A spin-8 Bose gas with collision energies 2, 2, 8, 9, 6, 7, 4, 0, 3: bounds for all particle numbers

N bosons of spin f = 8 share one spatial mode, so each has 17 states. With n_F the number of pairs of total spin F = 0, 2, 4, 6, 8, 10, 12, 14, 16,
H = 2 n₀ + 2 n₂ + 8 n₄ + 9 n₆ + 6 n₈ + 7 n₁₀ + 4 n₁₂ + 3 n₁₆.
Bound the ground-state energy E_N for every N, and the energy per pair e = lim 2E_N/N².

Bounds are rounded outwards (lower ones down, upper ones up). Gaps and percentages come from the printed numbers.

The energy per pair is linear in the fractions x_F of pairs with each F, and any condensate bounds it from above. In one Zeeman state the x_F are squared Clebsch–Gordan coefficients, and the energies are about 3 for |8⟩, 1.548 for |7⟩, 2.596 for |6⟩, 3.700 for |5⟩, 3.894 for |4⟩, 4.601 for |3⟩, 4.737 for |2⟩, 4.160 for |1⟩ and 4.060 for |0⟩. The lowest has x = (0, 0, 0, 0, 0, 0, 0, 15/31, 16/31) and the energy 48/31. Among all superpositions of two Zeeman states, the following have the two lowest interior minima. The state √p |8⟩ + √(1 − p) |5⟩ has at most 3 p² + 3.7002 (1 − p)² + (42/31) p(1 − p), which is at most 1.991 at p = 0.565. The state √p |8⟩ + √(1 − p) |6⟩ has at most 3 p² + 2.5960 (1 − p)² + (90/31) p(1 − p), which is at most 2.110 at p = 17/40. A search over all 17 amplitudes finds nothing below the best of these, so e ≤ 1.549, with x ≈ (0, 0, 0, 0, 0, 0, 0, 0.484, 0.516).

For k = 1, …, 16, the rank-k multipole's square, N + 2 Σ R_k(F) n_F with the 6j symbol R_k(F) = 17{8 8 F; 8 8 k}, isn't negative. So G_k = Σ R_k(F) x_F ≥ −1/(N − 1), which tends to 0. Minimizing over the x_F under such conditions bounds e from below. Start from e ≥ 0 at x₁₄ = 1, and each time impose the violated one that gains most.
1. G₃ = (−1596 x₀ − 1211 x₂ − 469 x₄ + 301 x₆ + 714 x₈ + 505 x₁₀ − 231 x₁₂ − 735 x₁₄ + 784 x₁₆)/1596 is −35/76 there. Imposing G₃ ≥ 0 gives e ≥ 1.451, at x₁₄ = 16/31 and x₁₆ = 15/31. In its place, G₄ (which was −0.29) would give 0.443 and G₂ (which was −0.18) would give 0.307.
All 16 now hold. As Σ x_F = 1,
2 x₀ + 2 x₂ + 8 x₄ + 9 x₆ + 6 x₈ + 7 x₁₀ + 4 x₁₂ + 3 x₁₆ = 45/31 + (684/217) G₃ + (803/217) x₀ + (638/217) x₂ + (1622/217) x₄ + (1509/217) x₆ + (681/217) x₈ + (223/49) x₁₀ + (652/217) x₁₂,
so for every N, (45/31) N(N − 1) − (684/217) N ≤ 2E_N ≤ (48/31) N(N − 1).

Unrounded, the best condensate has, for k ≤ 8, G₁ ≈ 0.68, G₂ ≈ 0.27, G₃ ≈ 0.031, G₄ ≈ 0.019, G₅ ≈ 0.13, G₆ ≈ 0.21, G₇ ≈ 0.21, G₈ ≈ 0.15. With its energy rounded up to 1.549, the excess of 0.098 over 1.451 comes from the certificate's terms (multiplier times value in the unrounded state), led by (684/217)·0.0307 for G₃ (99%). The other 1% is rounding.

Any q of the bosons have at least the q-particle ground energy, so that energy per pair also bounds e. It can be taken for the plain H, or after subtracting the best multiples of the G_k.
q | levels | e ≥, plain | e ≥, with G_k | gap | time
2 | 9 | 0.000 | 1.451 | 3.6% | <1 ms
3 | 41 | 0.774 | 1.451 | 3.6% | 50 ms
4 | 177 | 1.032 | 1.451 | 3.6% | 80 ms
Gaps are shares of 649/153 − 1.549, the gain over the mean pair energy. So 1.451 ≤ e ≤ 1.549. With the energy capped at that upper bound, the linear program proves that the optimal condensate has x₀ ≤ 0.004 and a spin per boson, √(72 G₁), of 6.71 to 7.01.

At finite N, the bounds on E_N are:
N | ≥ (same certificate) | ≥ (linear program at this N) | ≤ (diagonalization) | ≤ (condensate)
4 | 2.4 | 2.4 | 6.2 | 9.3
5 | 6.6 | 6.6 | 11.7 | 15.5
6 | 12.3 | 12.3 | 18.6 | 23.3
8 | 28.0 | 28.0 | 37.2 | 43.4